Proving Temple's hypothesis for ¹A₁′, ³A₂″ and ³E′ in two electrons on six charges 3/4 (centred trigonal bipyramid, R = 2.5 bohr)

Two electrons move in the continuum around fixed point charges: X(2) and X(3) are the poles of a trigonal bipyramid and X(4), X(5) and X(6) its equator, all at a distance R from X(1) at its centre, where R = 2.5. In atomic units Ĥ = h₁ + h₂ + 1/r₁₂, with h = −∇²/2 − (3/4)/r_X(1) − (3/4)/r_X(2) − (3/4)/r_X(3) − (3/4)/r_X(4) − (3/4)/r_X(5) − (3/4)/r_X(6). Energies omit the Coulomb energy among the centres, 5·(9/16)/2.5 + 6·(9/16)/3.536 + 3·(9/16)/4.33 + (9/16)/5 ≈ 2.582. The point group is D3h, with X(1) at (0, 0, 0), X(2) at (0, 0, 2.50) and X(4) at (2.50, 0, 0) and the others placed by symmetry. In each of the sectors ¹A₁′ (totally symmetric), ³A₂″ (transforming like z) and ³E′ (transforming like x), the levels are E₀ ≤ E₁ ≤ …, with each multiplet counted once. How much repulsion must a bound on E₁ keep for Temple's inequality to bound E₀?

Bounds are rounded outwards (lower ones and ρ down, upper ones up). Gaps and widths come from the printed numbers, and the gaps are rounded up.

For a normalized ψ of K symmetrized correlated Gaussians, λ = ⟨Ĥ⟩ is an upper bound and r = (Ĥ − λ)ψ is the residual. If λ < ρ ≤ E₁, then (Ĥ − E₀)(Ĥ − ρ) ≥ 0, which gives Temple's E₀ ≥ λ − ‖r‖²/(ρ − λ). Even with half its kinetic energy, h is certified to stay above −2.2. So with T the electrons' kinetic energy and any s > 0, Ĥ + c ≥ (T + s)/2 for c = 4.4 + s/2. Dividing the product by Ĥ + c discounts the residual's short wavelengths, and gives the weighted bound E₀ ≥ λ − μ(ρ + c)/(ρ − λ) for a certified μ ≥ 2⟨r|(T + s)⁻¹|r⟩. Both norms are rounded up far enough to cover the rounding of λ.

The states of h below −0.49 are counted by the eigenvalues above 1 of its Birman–Schwinger kernel. Expanding that in 1224 Sturmians, with a bound on the rest, shows that eigenvalue number 27 is at most 0.96, so there are only 26: 6×a₁′ + 3×a₂″ + 5×e′ + 3×e″ + a₂′. Gaussian orbitals |i⟩ approximate those, and a₂″ + e′ + e″ more, marked °, allow for correlation. Bounds on their residuals prove h ≥ Σ eᵢ|i⟩⟨i| − 0.49(1 − P), where P projects on all 31. These are the main ones used below, with their radius about the centre of charge, their mean inverse distance from each kind of centre (which shows where they sit) and their e:

orbital | √⟨r²⟩ | ⟨1/r_X(1)⟩ | ⟨1/r_X(2)⟩ | ⟨1/r_X(4)⟩ | e
1a₁′ | 1.79 | 0.87 | 0.41 | 0.40 | −1.7530
1a₂″ | 2.64 | 0.45 | 0.56 | 0.31 | −1.3427
1e′ | 2.67 | 0.45 | 0.31 | 0.46 | −1.3047
2a₁′ | 3.04 | 0.41 | 0.56 | 0.31 | −1.1027
3a₁′ | 3.1 | 0.59 | 0.29 | 0.40 | −1.0619
2e′ | 3.3 | 0.36 | 0.27 | 0.35 | −0.8965
2a₂″ | 4.7 | 0.30 | 0.29 | 0.23 | −0.7196
3e′ | 4.8 | 0.29 | 0.22 | 0.25 | −0.7029
3a₂″ | 4.1 | 0.29 | 0.35 | 0.27 | −0.6752
4e′ | 4.5 | 0.26 | 0.27 | 0.25 | −0.6213
6a₁′ | 5.7 | 0.23 | 0.22 | 0.21 | −0.5642
5e′ | 6.1 | 0.21 | 0.18 | 0.21 | −0.5259
4a₂″° | 4.0 | 0.43 | 0.52 | 0.27 | −0.3987

Without repulsion a configuration has its bare energy, the sum of its e. A state with an electron outside P is only known to lie above −1.7530 − 0.49 = −2.2430, a ceiling on every bound from these orbitals. Bazley's projection restores part of the repulsion: by Cauchy–Schwarz, 1/r₁₂ is at least the operator that is (Q r₁₂ Q)⁻¹ on a set Q of configurations and 0 elsewhere, so that replacement lowers every level. A bound is set either by an eigenvalue of the matrix inside Q or by something left outside. Q starts from the lowest two configurations. Each later step adds the lowest one outside if that holds the bound down, and otherwise the one that gains most at that step. The first few give a certificate: with their bare energies D on a diagonal and a rounded matrix M ≥ Q r₁₂ Q, completing squares in D + M⁻¹ − x leaves as many negative ones as there are eigenvalues below x. That is done with the exact M⁻¹ and shown rounded, without terms under 0.0005, and rounding M and x can leave it a little below the table's row for the same configurations. The conclusions use each table's last row, and not these short certificates. Each table also shows how far below λ the two bounds on E₀ fall with that ρ, rounded up.

¹A₁′ has 6·7/2 (a₁′⊗a₁′) + 4·5/2 (a₂″⊗a₂″) + 6·7/2 (e′⊗e′) + 4·5/2 (e″⊗e″) + 1·2/2 (a₂′⊗a₂′) = 63 configurations. With K = 64 (48 s), λ = −3.022833, ‖r‖² = 0.0200, s = 1, c = 4.9 and μ = 8.57×10⁻⁵.

added to Q | its bare energy | ρ set by | ρ | ρ − λ | Temple gap | weighted gap
nothing |  | 1a₁′ 2a₁′ | −2.856 | 0.166833 | 0.120 | 0.001050
(1a₁′)² | −1.7530 − 1.7530 = −3.5060 | 1a₁′ 2a₁′ | −2.856 | 0.166833 | 0.120 | 0.001050
1a₁′ 2a₁′ | −1.7530 − 1.1027 = −2.8557 | 1a₁′ 3a₁′ | −2.815 | 0.207833 | 0.0963 | 0.000860
1a₁′ 3a₁′ | −1.7530 − 1.0619 = −2.8149 | (1a₂″)² | −2.686 | 0.336833 | 0.0594 | 0.000564
(1a₂″)² | −1.3427 − 1.3427 = −2.6854 | (1e′)² | −2.610 | 0.412833 | 0.0485 | 0.000476
(1e′)² | −1.3047 − 1.3047 = −2.6094 | Q's matrix | −2.558 | 0.464833 | 0.0431 | 0.000432
1a₁′ 6a₁′ | −1.7530 − 0.5642 = −2.3172 | Q's matrix | −2.556 | 0.466833 | 0.0429 | 0.000431
all 63 |  | Q's matrix | −2.549 | 0.473833 | 0.0423 | 0.000426

Dropping the repulsion already gives ρ > λ. For the first three, with x = −2.548:

rows of M | rows of M⁻¹, to four decimals | diagonal of D + M⁻¹ − x
2.32  −0.30  −0.70 | 0.4677  0.0451  0.1022 | −0.4903
−0.30  3.25  −0.06 | 0.0451  0.3121  0.0156 | 0.0044
−0.70  −0.06  3.23 | 0.1022  0.0156  0.3320 | 0.0651

The quadratic form is about −0.490(v₁ − 0.092v₂ − 0.208v₃)² + 0.0864(v₃ + 0.289v₂)² + 0.0014v₂². Outside Q nothing is below (1a₂″)² at −2.6854, so E₁ ≥ −2.6854.

³A₂″ has 6·4 (a₁′⊗a₂″) + 6·4 (e′⊗e″) = 48 configurations. With K = 64 (52 s), λ = −2.773064, ‖r‖² = 0.0206, s = 1, c = 4.9 and μ = 5.18×10⁻⁵.

added to Q | its bare energy | ρ set by | ρ | ρ − λ | Temple gap | weighted gap
nothing |  | 1a₁′ 2a₂″ | −2.473 | 0.300064 | 0.0687 | 0.000419
1a₁′ 1a₂″ | −1.7530 − 1.3427 = −3.0957 | 1a₁′ 2a₂″ | −2.473 | 0.300064 | 0.0687 | 0.000419
1a₁′ 2a₂″ | −1.7530 − 0.7196 = −2.4726 | 1a₂″ 2a₁′ | −2.446 | 0.327064 | 0.0630 | 0.000389
1a₂″ 2a₁′ | −1.3427 − 1.1027 = −2.4454 | 1a₁′ 3a₂″ | −2.429 | 0.344064 | 0.0599 | 0.000373
1a₁′ 3a₂″ | −1.7530 − 0.6752 = −2.4282 | 1a₂″ 3a₁′ | −2.405 | 0.368064 | 0.0560 | 0.000352
1a₂″ 3a₁′ | −1.3427 − 1.0619 = −2.4046 | Q's matrix | −2.256 | 0.517064 | 0.0399 | 0.000265
1a₁′ 4a₂″° | −1.7530 − 0.3987 = −2.1517 | Q's matrix | −2.255 | 0.518064 | 0.0398 | 0.000265
all 48 |  | Q's matrix | −2.250 | 0.523064 | 0.0394 | 0.000263

Dropping the repulsion already gives ρ > λ. For the first three, with x = −2.256:

rows of M | rows of M⁻¹, to four decimals | diagonal of D + M⁻¹ − x
3.35  −0.53  −0.68 | 0.3128  0.0329  0.0446 | −0.5269
−0.53  4.72  0.24 | 0.0329  0.2159  −0.0064 | −0.0007
−0.68  0.24  4.59 | 0.0446  −0.0064  0.2248 | 0.0354

The quadratic form is about −0.527(v₁ − 0.062v₂ − 0.085v₃)² + 0.0392(v₃ − 0.093v₂)² + 0.0010v₂². Outside Q nothing is below 1a₁′ 3a₂″ at −2.4282, so E₁ ≥ −2.4282.

³E′ has 6·6 (a₁′⊗e′) + 4·4 (a₂″⊗e″) + 6·5/2 (e′⊗e′) + 6·1 (e′⊗a₂′) + 4·3/2 (e″⊗e″) = 79 configurations. With K = 64 (50 s), λ = −2.732182, ‖r‖² = 0.0191, s = 1, c = 4.9 and μ = 9.35×10⁻⁵.

added to Q | its bare energy | ρ set by | ρ | ρ − λ | Temple gap | weighted gap
nothing |  | 1a₁′ 2e′ | −2.650 | 0.082182 | 0.233 | 0.002560
1a₁′ 1e′ | −1.7530 − 1.3047 = −3.0577 | 1a₁′ 2e′ | −2.650 | 0.082182 | 0.233 | 0.002560
1a₁′ 2e′ | −1.7530 − 0.8965 = −2.6495 | 1a₁′ 3e′ | −2.456 | 0.276182 | 0.0692 | 0.000828
1a₁′ 3e′ | −1.7530 − 0.7029 = −2.4559 | 1e′ 2a₁′ | −2.408 | 0.324182 | 0.0590 | 0.000719
1e′ 2a₁′ | −1.3047 − 1.1027 = −2.4074 | 1a₁′ 4e′ | −2.375 | 0.357182 | 0.0535 | 0.000661
1a₁′ 4e′ | −1.7530 − 0.6213 = −2.3743 | Q's matrix | −2.372 | 0.360182 | 0.0531 | 0.000657
1a₁′ 5e′ | −1.7530 − 0.5259 = −2.2789 | Q's matrix | −2.369 | 0.363182 | 0.0526 | 0.000652
all 79 |  | Q's matrix | −2.361 | 0.371182 | 0.0515 | 0.000640

Dropping the repulsion already gives ρ > λ. For the first three, with x = −2.373:

rows of M | rows of M⁻¹, to four decimals | diagonal of D + M⁻¹ − x
3.32  −0.04  −0.53 | 0.3067  0.0048  0.0338 | −0.3780
−0.04  3.60  −0.15 | 0.0048  0.2782  0.0092 | 0.0017
−0.53  −0.15  4.83 | 0.0338  0.0092  0.2110 | 0.1281

The quadratic form is about −0.378(v₁ − 0.013v₂ − 0.089v₃)² + 0.131(v₃ + 0.073v₂)² + 0.0011v₂². Outside Q nothing is below 1e′ 2a₁′ at −2.4074, so E₁ ≥ −2.4074.

Below, E₀ is enclosed by λ and the smallest gap. Separate Ritz calculations bound E₁ from above. The width of E₀'s enclosure is given relative to the ionization energy (the ion's ground energy, from a separate trial function, less this level's upper bound: −1.753 + 3.022 = 1.269 for ¹A₁′, −1.753 + 2.773 = 1.020 for ³A₂″, −1.753 + 2.732 = 0.979 for ³E′).

sector | leading configurations of E₀ → E₁ (uncertified) | E₀ | width | E₁ | E₁ − E₀
¹A₁′ | (1a₁′)² (90%) → 1a₁′ 2a₁′ (72%) | [−3.023259, −3.022833] | 0.034% | [−2.549, −2.537] | [0.473, 0.487]
³A₂″ | 1a₁′ 1a₂″ (97%) → 1a₁′ 2a₂″ (86%) | [−2.773327, −2.773064] | 0.026% | [−2.25, −2.226] | [0.523, 0.548]
³E′ | 1a₁′ 1e′ (97%) → 1a₁′ 2e′ (94%) | [−2.732822, −2.732182] | 0.065% | [−2.361, −2.350] | [0.371, 0.383]

The second Ritz value of ψ's Gaussians, −2.520 in ¹A₁′, −2.216 in ³A₂″ and −2.261 in ³E′, is above E₁ and would be a false ρ. The lowest triplet is ³A₂″, as the same methods give ³E′ ≥ −2.732822, ³A₁′ ≥ −2.5443, ³E″ ≥ −2.3527 and at least −2.3363 in every other sector.